Two electrons and a fixed charge of 1.5, lowest ³Pᵉ state: a two-sided bound from Temple's inequality, and the terms that raise the lower bound

Electrons 1 and 2 move around a fixed nucleus of charge 1.5. Their distances from it are a and b, and from each other u, and ∇ acts on the coordinates of both. E is the lowest level with orbital angular momentum 1 and even parity. In atomic units
  H = −∇²/2 + V, with V = −3/(2a) − 3/(2b) + 1/u.
The task is to bound E from both sides, without a basis set. Proved bounds are rounded outwards at each step, starting from unrounded values. The window and the final percentages come from the printed energies, and a number after “at most” is rounded up.

Use Hylleraas's coordinates s = a + b, t = a − b and u. Let p = ab, and let c = (a² + b² − u²)/(2ab) be the cosine of the angle at the nucleus. So V = 1/u − 3s/(2p), and the configurations are |t| ≤ u ≤ s. The Cartesian coordinates x₁, y₁, x₂, y₂ are measured from the nucleus. The lowest state with angular momentum 0 about the z axis is unique and has no nodes beyond those that its symmetry forces, so it is χ times a function of s, t and u that is even in t, where χ = x₁y₂ − y₁x₂. As ∇²χ = 0, ∇²(χf) = χΔf, where Δf = ∇²f + 2∇χ·∇f/χ. Then
  |∇s|² = 2, |∇t|² = 2, |∇u|² = 2, ∇s·∇t = 0, ∇s·∇u = s(1 − c)/u, ∇t·∇u = t(1 + c)/u, Δs = 4s/p, Δt = −4t/p, Δu = 8/u.

Let E₁ be the next level among states of this form, or the start of their continuum if there is none. On these states (H − E)(H − E₁) ≥ 0, as no level lies between. For a trial state with mean ⟨H⟩ < E₁ and variance σ² = ⟨H²⟩ − ⟨H⟩², that gives
  ⟨H⟩ − σ²/(E₁ − ⟨H⟩) ≤ E ≤ ⟨H⟩ (Temple's inequality).
E₁ may be replaced by a proved lower bound that is still above ⟨H⟩, but not by a variational estimate, which is too high. So first bound E₁ from below.

Leaving out the nonnegative term 1/u can only lower each level. What is left is K = −∇²/2 − 3/(2a) − 3/(2b). The two particles then move independently in hydrogen-like orbitals of energy −9/(8n²), and the two lowest states of this symmetry are 2p² and 2p3p. This proves E₁ ≥ −0.40625.

To keep part of the repulsion, use Bazley's projection. For orthonormal states |i⟩ and the matrix U with entries ⟨i|u|j⟩, Cauchy–Schwarz gives 1/u ≥ Σ|i⟩(U⁻¹)ᵢⱼ⟨j|. Take the N lowest states of K. Then H is above an operator that is K + U⁻¹ on their span, and K on the rest.
  state | level of K | its row of U, up to the diagonal
  2p² | −9/16 | 4.8125
  2p3p | −13/32 | −1.2937, 8.9778
  2p4p | −45/128 | −0.5013, −2.3698, 15.7531
  2p5p | −261/800 | −0.2924, −0.9484, −4.1374, 24.6155
  2p6p | −5/16 | −0.2005, −0.5617, −1.6329, −6.3380, 35.5345
  2p7p | −477/1568 | −0.1497, −0.3892, −0.9599, −2.4706, −8.9622, 48.4836
E₁ is at least the smaller of the N × N matrix's second eigenvalue and the first level of K that is left out.
  N | second eigenvalue | first level left out
  2 | −0.2765 | −0.3516
  3 | −0.3008 | −0.3263
  4 | −0.3015 | −0.3125
  5 | −0.3015 | −0.3043
  6 | −0.3015 | −0.2989
With the exact U, N = 6 proves E₁ ≥ −0.3015.

The better of these is E₁ ≥ −0.3015. Now take ψ = χP exp(−S). For any function g,
  H(χg exp(−S)) = χ(Wg + ∇S·∇g − Δg/2) exp(−S), with W = V + ΔS/2 − |∇S|²/2.
The variance is the mean square of Hψ/ψ − ⟨H⟩, the deviation of the local energy. Each round shows how much of it lies in a few regions, but chooses its term by scanning a fixed list of 25 terms for P and 1 for S. A constant in a denominator is tried at two values, and the better is used. Terms are ranked by the lower bound that they give. The best term, one of the next four, the one with the lowest ⟨H⟩ and a few drawn at random are shortlisted and optimized more thoroughly, and the best of them is kept. A large variational calculation, which is no part of the proof, is done first to set the regions and the constants, to measure gains and to judge when to stop.
The tables below are only computed. Those of the shortlists use unrounded values, and leave out near-ties with the best. For each state that is kept, P is optimized again after S is rounded, and ⟨H⟩ and σ² are enclosed by quadrature with rigorous error bounds.

Start with S = 0.6s and P = 1. The local energy is
  W = 1/u − 0.36 − 0.3s/p,
so its mean and variance follow from those of its terms, which are shown rounded:
  term | mean | covariances with the terms so far
  1/u | 0.19687 | 0.009240
  s/p | 0.6000 | 0.01312, 0.06000
Then ⟨H⟩ ≈ −0.34313 and σ² ≤ 0.00677. Temple's correction is at most 0.00677/0.0416 ≤ 0.163, which proves −0.507 ≤ E ≤ −0.3431.

Round 1. Of six regions, which may overlap, those with the most variance are:
  region | probability | share of σ² | mean deviation there
  u < 4 | 20% | 64% | 0.08
  min(a, b) < 1.5 | 7% | 29% | −0.10
  c > 0.6 | 10% | 54% | 0.13
With S = αs, some shortlisted terms for P have these values of ∇S·∇g − Δg/2:
  g = u²/s: −8/s − 2u²/s³ + 2u²/(sp) − 2c/s + 2α − 2αu²/s² − 2αc
  g = st⁴: −12st² + 6st⁴/p + 2αt⁴
  g = u: αs(1 − c)/u − 4/u
  g = su: s(c − 5)/u − 2su/p + αs²(1 − c)/u + 2αu
With all the parameters optimized again for each shortlisted term:
  term | its coefficient | ⟨H⟩ | σ² | lower bound
  u²/s in P | 0.15 | −0.35115 | 0.00144 | −0.3802
  st⁴ in P | 0.000030 | −0.33695 | 0.00460 | −0.467
  u in P | 0.26 | −0.34996 | 9.05×10⁻⁴ | −0.3686
  su in P | 0.053 | −0.35018 | 0.00109 | −0.3725
Keep u in P, although u²/s in P gives a lower ⟨H⟩. Rounded, S = 0.7s and P = 1 + 0.26u.
Then ⟨H⟩ ≈ −0.35010 and σ² ≤ 9.02×10⁻⁴. Temple's correction is at most 9.02×10⁻⁴/0.0486 ≤ 0.0186, which proves −0.3688 ≤ E ≤ −0.3501.

Round 2. Of six regions, which may overlap, those with the most variance are:
  region | probability | share of σ² | mean deviation there
  u < 4 | 17% | 25% | 0.017
  min(a, b) < 1.5 | 9% | 36% | −0.030
  s < 5 | 9% | 21% | 0.022
With S = αs, some shortlisted terms for P have these values of ∇S·∇g − Δg/2:
  g = s²: −2 − 4s²/p + 4αs
  g = t²/s: −2/s − 2t²/s³ + 6t²/(sp) − 2αt²/s²
  g = s³: −6s − 6s³/p + 6αs²
  g = t²: 4t²/p − 2
With all the parameters optimized again for each shortlisted term:
  term | its coefficient | ⟨H⟩ | σ² | lower bound
  s² in P | no gain (meaning under about 1% of what is left to gain)
  t²/s in P | 0.11 | −0.353222 | 2.59×10⁻⁴ | −0.35823
  s³ in P | no gain
  t² in P | 0.027 | −0.354358 | 8.29×10⁻⁵ | −0.35593
Keep t² in P. Rounded, S = 0.66s and P = 1 + 0.22u + 0.027t².
Then ⟨H⟩ ≈ −0.354333 and σ² ≤ 8.48×10⁻⁵. Temple's correction is at most 8.48×10⁻⁵/0.0528 ≤ 0.00161, which proves −0.35595 ≤ E ≤ −0.35433.

Round 3. Of six regions, which may overlap, those with the most variance are:
  region | probability | share of σ² | mean deviation there
  u < 4 | 13% | 32% | 0.002
  min(a, b) < 1.5 | 9% | 31% | within ±0.0005
  s < 5 | 7% | 21% | −0.005
With S = αs, some shortlisted terms for P have these values of ∇S·∇g − Δg/2:
  g = t²u/s²: −4t²(1 + c)/(s²u) − 2u/s² − 6t²u/s⁴ + 8t²u/(s²p) + αt²(1 − c)/(su) − 4αt²u/s³
  g = u⁴: 4αsu²(1 − c) − 28u²
  g = s: 2α − 2s/p
  g = t²u²: −2t²(7 + 2c) − 2u² + 4t²u²/p + 2αst²(1 − c)
With all the parameters optimized again for each shortlisted term:
  term | its coefficient | ⟨H⟩ | σ² | lower bound
  t²u/s² in P | −0.0091 | −0.354356 | 8.18×10⁻⁵ | −0.35590
  u⁴ in P | 0.000015 | −0.354499 | 6.88×10⁻⁵ | −0.35580
  s in P | −0.040 | −0.354674 | 3.64×10⁻⁵ | −0.35536
  t²u² in P | −0.000023 | −0.354257 | 8.71×10⁻⁵ | −0.35591
Keep s in P. Rounded, S = 0.636s and P = 1 + 0.18u + 0.0213t² − 0.04s.
Then ⟨H⟩ ≈ −0.3546813 and σ² ≤ 3.66×10⁻⁵. Temple's correction is at most 3.66×10⁻⁵/0.0531 ≤ 6.90×10⁻⁴, which proves −0.355372 ≤ E ≤ −0.354681.

Round 4. Of six regions, which may overlap, those with the most variance are:
  region | probability | share of σ² | mean deviation there
  u < 4 | 13% | 31% | −0.0018
  min(a, b) < 1.5 | 8% | 40% | −0.002
  max(a, b) > 10 | 4% | 27% | −0.015
With S = αs, some shortlisted terms for P have these values of ∇S·∇g − Δg/2:
  g = u/(3 + u): −4/(u(3 + u)) + αs(1 − c)/(u(3 + u)) + 6/(3 + u)² − αs(1 − c)/(3 + u)² − 2u/(3 + u)³
  g = t²/u: 2t²(2 + c)/u³ − 2/u + 4t²/(up) + αst²(c − 1)/u³
With all the parameters optimized again for each shortlisted term:
  term | its coefficient | ⟨H⟩ | σ² | lower bound
  st⁴ in P | 0.0000021 | −0.354757 | 3.06×10⁻⁵ | −0.35533
  t²u² in P | −0.000017 | −0.354600 | 3.93×10⁻⁵ | −0.35534
  u/(3 + u) in P | 0.11 | −0.354687 | 3.33×10⁻⁵ | −0.35531
  t²/u in P | 0.013 | −0.354605 | 3.51×10⁻⁵ | −0.35527
  s² in P | 0.0017 | −0.354719 | 2.81×10⁻⁵ | −0.35525
Keep s² in P, although st⁴ in P gives a lower ⟨H⟩. Rounded, S = 0.64s and P = 1 + 0.173u + 0.021t² − 0.054s + 0.0017s².
Then ⟨H⟩ ≈ −0.3547188 and σ² ≤ 2.82×10⁻⁵. Temple's correction is at most 2.82×10⁻⁵/0.0532 ≤ 5.31×10⁻⁴, which proves −0.355250 ≤ E ≤ −0.354718.

Round 5. Of six regions, which may overlap, those with the most variance are:
  region | probability | share of σ² | mean deviation there
  min(a, b) < 1.5 | 8% | 43% | within ±0.0005
  max(a, b) > 10 | 4% | 38% | −0.014
  c > 0.6 | 7% | 24% | −0.003
With S = αs, some shortlisted terms for P have these values of ∇S·∇g − Δg/2:
  g = u³/s: −3u(5 + c)/s − 2u³/s³ + 2u³/(sp) − 2αu³/s² + 3αu(1 − c)
  g = u³/s²: −6u(2 + c)/s² − 6u³/s⁴ + 4u³/(s²p) + 3αu(1 − c)/s − 4αu³/s³
With all the parameters optimized again for each shortlisted term:
  term | its coefficient | ⟨H⟩ | σ² | lower bound
  u/(3 + u) in P | 0.13 | −0.3547443 | 2.35×10⁻⁵ | −0.355185
  st⁴ in P | 0.0000035 | −0.3548483 | 1.72×10⁻⁵ | −0.355170
  u³/s in P | −0.00066 | −0.3547136 | 2.70×10⁻⁵ | −0.355222
  u³/s² in P | −0.0066 | −0.3546956 | 2.67×10⁻⁵ | −0.355197
Keep st⁴ in P. Rounded, S = 0.635s and P = 1 + 0.17u + 0.0201t² − 0.061s + 0.002s² + 0.0000035st⁴.
Then ⟨H⟩ ≈ −0.3548474 and σ² ≤ 1.76×10⁻⁵. Temple's correction is at most 1.76×10⁻⁵/0.0533 ≤ 3.31×10⁻⁴, which proves −0.355179 ≤ E ≤ −0.354847.

Round 6. Of six regions, which may overlap, those with the most variance are:
  region | probability | share of σ² | mean deviation there
  u < 4 | 12% | 38% | −0.0030
  min(a, b) < 1.5 | 8% | 40% | −0.0004
  c > 0.6 | 7% | 34% | −0.0041
With S = αs, some shortlisted terms for P have these values of ∇S·∇g − Δg/2:
  g = u/(5 + s): −4/(u(5 + s)) + αs(1 − c)/(u(5 + s)) + s(1 − c)/(u(5 + s)²) + 2su/(p(5 + s)²) − 2αu/(5 + s)² − 2u/(5 + s)³
  g = u²: 2αs(1 − c) − 10
  g = t²u/s: −t²(5 + 3c)/(su) − 2u/s − 2t²u/s³ + 6t²u/(sp) − 2αt²u/s² + αt²(1 − c)/u
  g = u³: 3αsu(1 − c) − 18u
With all the parameters optimized again for each shortlisted term:
  term | its coefficient | ⟨H⟩ | σ² | lower bound
  u/(5 + s) in P | 0.46 | −0.3549059 | 1.11×10⁻⁵ | −0.355114
  u² in P | −0.0011 | −0.3548613 | 1.48×10⁻⁵ | −0.355139
  u in S | 0.0072 | −0.3548382 | 1.52×10⁻⁵ | −0.355124
  t²u/s in P | −0.0047 | −0.3548336 | 1.22×10⁻⁵ | −0.355063
  u³/s² in P | −0.0064 | −0.3548319 | 1.54×10⁻⁵ | −0.355121
  u³ in P | −0.000025 | −0.3548487 | 1.70×10⁻⁵ | −0.355167
Keep t²u/s in P, although u/(5 + s) in P gives a lower ⟨H⟩. Rounded, S = 0.64s and P = 1 + 0.172u + 0.024t² − 0.062s + 0.0024s² + 0.000005st⁴ − 0.0045t²u/s.
Then ⟨H⟩ ≈ −0.3548488 and σ² ≤ 1.15×10⁻⁵. Temple's correction is at most 1.15×10⁻⁵/0.0533 ≤ 2.16×10⁻⁴, which proves −0.355065 ≤ E ≤ −0.354848.

Round 7. Of six regions, which may overlap, those with the most variance are:
  region | probability | share of σ² | mean deviation there
  u < 4 | 12% | 30% | −0.0012
  s < 5 | 6% | 26% | −0.0001
  max(a, b) > 10 | 4% | 30% | −0.0077
With S = αs, some shortlisted terms for P have these values of ∇S·∇g − Δg/2:
  g = st²u: −st²(7 + c)/u − 2su + 2st²u/p + αs²t²(1 − c)/u + 2αt²u
With all the parameters optimized again for each shortlisted term:
  term | its coefficient | ⟨H⟩ | σ² | lower bound
  u³ in P | 0.000049 | −0.3548309 | 1.19×10⁻⁵ | −0.355054
  st²u in P | 0.000026 | −0.3548806 | 8.80×10⁻⁶ | −0.355045
  u/(3 + u) in P | 0.10 | −0.3548601 | 9.22×10⁻⁶ | −0.355033
  u/(5 + s) in P | 0.31 | −0.3548890 | 8.06×10⁻⁶ | −0.355040
  u² in P | no gain
  u³/s in P | no gain
Keep u/(3 + u) in P, although u/(5 + s) in P gives a lower ⟨H⟩. Rounded, S = 0.636s and P = 1 + 0.16u + 0.023t² − 0.066s + 0.0024s² + 0.000005st⁴ − 0.0036t²u/s + 0.1u/(3 + u).
Then ⟨H⟩ ≈ −0.3548621 and σ² ≤ 9.27×10⁻⁶. Temple's correction is at most 9.27×10⁻⁶/0.0533 ≤ 1.74×10⁻⁴, which proves −0.355037 ≤ E ≤ −0.354862.
Only seven rounds were planned, so stop here.

The window is 1.8×10⁻⁴ wide, at most 0.24% of the binding energy below the continuum for this symmetry at −0.28125. The large variational calculation gives E ≈ −0.354917 and E₁ ≤ −0.2997 (computed). So 69% of the window lies below E, and a better bound on E₁ could cut Temple's correction by at most 4%.